Barta and Temple with polynomials for a quadratic-plus-quartic potential in a box

(a) A particle in the interval |x| < 1, with ψ = 0 on the boundary, has H = −d²/dx² + V with V = 30x⁴ − 4x² (ħ²/2m = 1). E₀ is its lowest energy. Enclose E₀.
(b) As in (a), with V = 30x⁴ − 20x².
(c) As in (a), with V = 30x⁴ − 30x².

Bounds are rounded outwards (lower ones down, upper ones up), the second level without V is rounded down, and energy variances are rounded up. Gaps and percentages come from the rounded numbers as printed.

(a) The ground state has no node, so work among even states. By symmetry all formulas are written for x > 0.

If ψ > 0 inside, Barta's inequality gives E₀ ≥ inf U, where U = Hψ/ψ.

For ψ = (1 − x²)(1 − x²/5) = 1 − 6x²/5 + x⁴/5, Hψ = 12/5 − 32x²/5 + 174x⁴/5 − 184x⁶/5 + 6x⁸, and
  (5 − x²)(U − 9/4) = 3/4 − 71x²/4 + 154x⁴ − 30x⁶ = (5041/48)(x² − 6/71)² + x⁴(2351/48 − 30x²) ≥ 0
so E₀ ≥ 9/4 = 2.25.

For ψ = (1 − x²)(1 − x²/2 + x⁴/6) = 1 − 3x²/2 + 2x⁴/3 − x⁶/6, Hψ = 3 − 12x² + 41x⁴ − 143x⁶/3 + 62x⁸/3 − 5x¹⁰, and
  (6 − 3x² + x⁴)(U − 12/5) = 18/5 − 234x²/5 + 948x⁴/5 − 94x⁶ + 30x⁸ = 30(x⁴ − 47x²/30 + 1/4)² + (3029/30)(x² − 3/26)² + 99/260 ≥ 0
so E₀ ≥ 12/5 = 2.4.

Without V the second level of this sector is 9π²/4 > 22. As
  V + 1/6 = 1/6 − 4x² + 30x⁴ = 24(x² − 1/12)² + 6x⁴ ≥ 0
H's second level is E₁ ≥ 22 − 1/6 > 21 = ρ. If E₁ ≥ ρ, then (H − E₀)(H − ρ) ≥ 0, so a state of mean energy η < ρ and variance σ² gives Temple's bounds η − σ²/(ρ − η) ≤ E₀ ≤ η.

For ψ = 1 − 3x²/2 + x⁴/2, (H − 3)ψ = −11x²/2 + 69x⁴/2 − 47x⁶ + 15x⁸. Averaging over the normalized measure, ⟨xⁿ⟩ = 1/(n + 1). Then
  ‖ψ‖² = ⟨1 − 3x² + 13x⁴/4 − 3x⁶/2 + x⁸/4⟩ = 1 − 1 + 13/20 − 3/14 + 1/36 = 146/315
  (ψ, (H − 3)ψ) = ⟨−11x²/2 + 171x⁴/4 − 203x⁶/2 + 411x⁸/4 − 46x¹⁰ + 15x¹²/2⟩ = −11/6 + 171/20 − 29/2 + 137/12 − 46/11 + 15/26 = 61/2145
  ‖(H − 3)ψ‖² = ⟨121x⁴/4 − 759x⁶/2 + 6829x⁸/4 − 3408x¹⁰ + 3244x¹² − 1410x¹⁴ + 225x¹⁶⟩ = 121/20 − 759/14 + 6829/36 − 3408/11 + 3244/13 − 94 + 225/17 = 371957/765765
so η = 3 + (61/2145)/(146/315) = 63915/20878 and σ² = (371957/765765)/(146/315) − (1281/20878)² < 1.05. Thus E₀ ≥ 63915/20878 − 1.05/(21 − 63915/20878) > 3.002.

So 3.002 ≤ E₀ ≤ 3.062, a gap of 2.3% of the kinetic energy (2.57). Numerically (uncertified) E₀ ≈ 3.0510. On the same scale the lower bounds 2.250, 2.400 and 3.002 miss it by 31%, 25% and 1.9%, and the upper by 0.43%.

(b) For ψ = (1 − x²)(1 + x²) = 1 − x⁴, Hψ = −8x² + 30x⁴ + 20x⁶ − 30x⁸, and
  (1 − x)(1 + x)(1 + x²)(U + 5/8) = 5/8 − 8x² + 235x⁴/8 + 20x⁶ − 30x⁸ = (x² − 1/8)²[(1 − x²)(35/2 + 30x²) + 495/32] + 225/2048 + 3x²/64 ≥ 0
so E₀ ≥ −5/8 = −0.625.

For ψ = (1 − x²)(1 + 5x²/6 − x⁴/2) = 1 − x²/6 − 4x⁴/3 + x⁶/2, Hψ = 1/3 − 4x² + 55x⁴/3 + 65x⁶/3 − 50x⁸ + 15x¹⁰, and
  (1 − x)(1 + x)(6 + 5x² − 3x⁴)(U − 1/10) = 7/5 − 239x²/10 + 554x⁴/5 + 1297x⁶/10 − 300x⁸ + 90x¹⁰ = (x² − 1/10)²[(1 − x²)[x²(192 − 90x²) + 598/5] + 17/2] + 119/1000 + 249x²/250 ≥ 0
so E₀ ≥ 1/10 = 0.1.

As
  V + 10/3 = 10/3 − 20x² + 30x⁴ = 30(x² − 1/3)² ≥ 0
H's second level is E₁ ≥ 22 − 10/3 > 18 = ρ.

For ψ = 1 − x², (H − 1)ψ = 1 − 19x² + 50x⁴ − 30x⁶. Averaging over the normalized measure, ⟨xⁿ⟩ = 1/(n + 1). Then
  ‖ψ‖² = ⟨1 − 2x² + x⁴⟩ = 1 − 2/3 + 1/5 = 8/15
  (ψ, (H − 1)ψ) = ⟨1 − 20x² + 69x⁴ − 80x⁶ + 30x⁸⟩ = 1 − 20/3 + 69/5 − 80/7 + 10/3 = 4/105
  ‖(H − 1)ψ‖² = ⟨1 − 38x² + 461x⁴ − 1960x⁶ + 3640x⁸ − 3000x¹⁰ + 900x¹²⟩ = 1 − 38/3 + 461/5 − 280 + 3640/9 − 3000/11 + 900/13 = 9532/6435
so η = 1 + (4/105)/(8/15) = 15/14 and σ² = (9532/6435)/(8/15) − (1/14)² < 2.78. Thus E₀ ≥ 15/14 − 2.78/(18 − 15/14) = 75253/82950 > 0.907.

So 0.907 ≤ E₀ ≤ 1.072, a gap of 6.5% of the kinetic energy (2.52). Numerically (uncertified) E₀ ≈ 1.0386. On the same scale the lower bounds −0.625, 0.100 and 0.907 miss it by 66%, 37% and 5.2%, and the upper by 1.3%.

(c) For ψ = (1 − x²)(1 + 2x²) = 1 + x² − 2x⁴, Hψ = −2 − 6x² + 90x⁶ − 60x⁸, and
  (1 − x)(1 + x)(1 + 2x²)(U + 5/2) = 1/2 − 7x²/2 − 5x⁴ + 90x⁶ − 60x⁸ = x²(x² − 1/6)²(70 − 60x²) + 20(x² − 49/360)² + 839/6480 ≥ 0
so E₀ ≥ −5/2 = −2.5.

For ψ = (1 − x²)(1 + 8x²/5 − x⁴) = 1 + 3x²/5 − 13x⁴/5 + x⁶, Hψ = −6/5 + 6x²/5 − 18x⁴ + 96x⁶ − 108x⁸ + 30x¹⁰, and
  (5 + 8x² − 5x⁴)(U + 6/5) = 48x²/5 − 96x⁴ + 390x⁶ − 150x⁸ = 240x²(x² − 1/5)² + 150x⁶(1 − x²) ≥ 0
so E₀ ≥ −6/5 = −1.2.

As
  V + 15/2 = 15/2 − 30x² + 30x⁴ = 30(x² − 1/2)² ≥ 0
H's second level is E₁ ≥ 22 − 15/2 > 14 = ρ.

For ψ = 1 − x², Hψ = 2 − 30x² + 60x⁴ − 30x⁶. Averaging over the normalized measure, ⟨xⁿ⟩ = 1/(n + 1). Then
  ‖ψ‖² = ⟨1 − 2x² + x⁴⟩ = 1 − 2/3 + 1/5 = 8/15
  (ψ, Hψ) = ⟨2 − 32x² + 90x⁴ − 90x⁶ + 30x⁸⟩ = 2 − 32/3 + 18 − 90/7 + 10/3 = −4/21
  ‖Hψ‖² = ⟨4 − 120x² + 1140x⁴ − 3720x⁶ + 5400x⁸ − 3600x¹⁰ + 900x¹²⟩ = 4 − 40 + 228 − 3720/7 + 600 − 3600/11 + 900/13 = 2532/1001
so η = (−4/21)/(8/15) = −5/14 and σ² = (2532/1001)/(8/15) − (5/14)² < 4.62. Thus E₀ ≥ −5/14 − 4.62/(14 + 5/14) > −0.68.

So −0.68 ≤ E₀ ≤ −0.35, a gap of 12% of the kinetic energy (2.80). Numerically (uncertified) E₀ ≈ −0.532. On the same scale the lower bounds −2.50, −1.20 and −0.68 miss it by 70%, 24% and 5.3%, and the upper by 6.5%.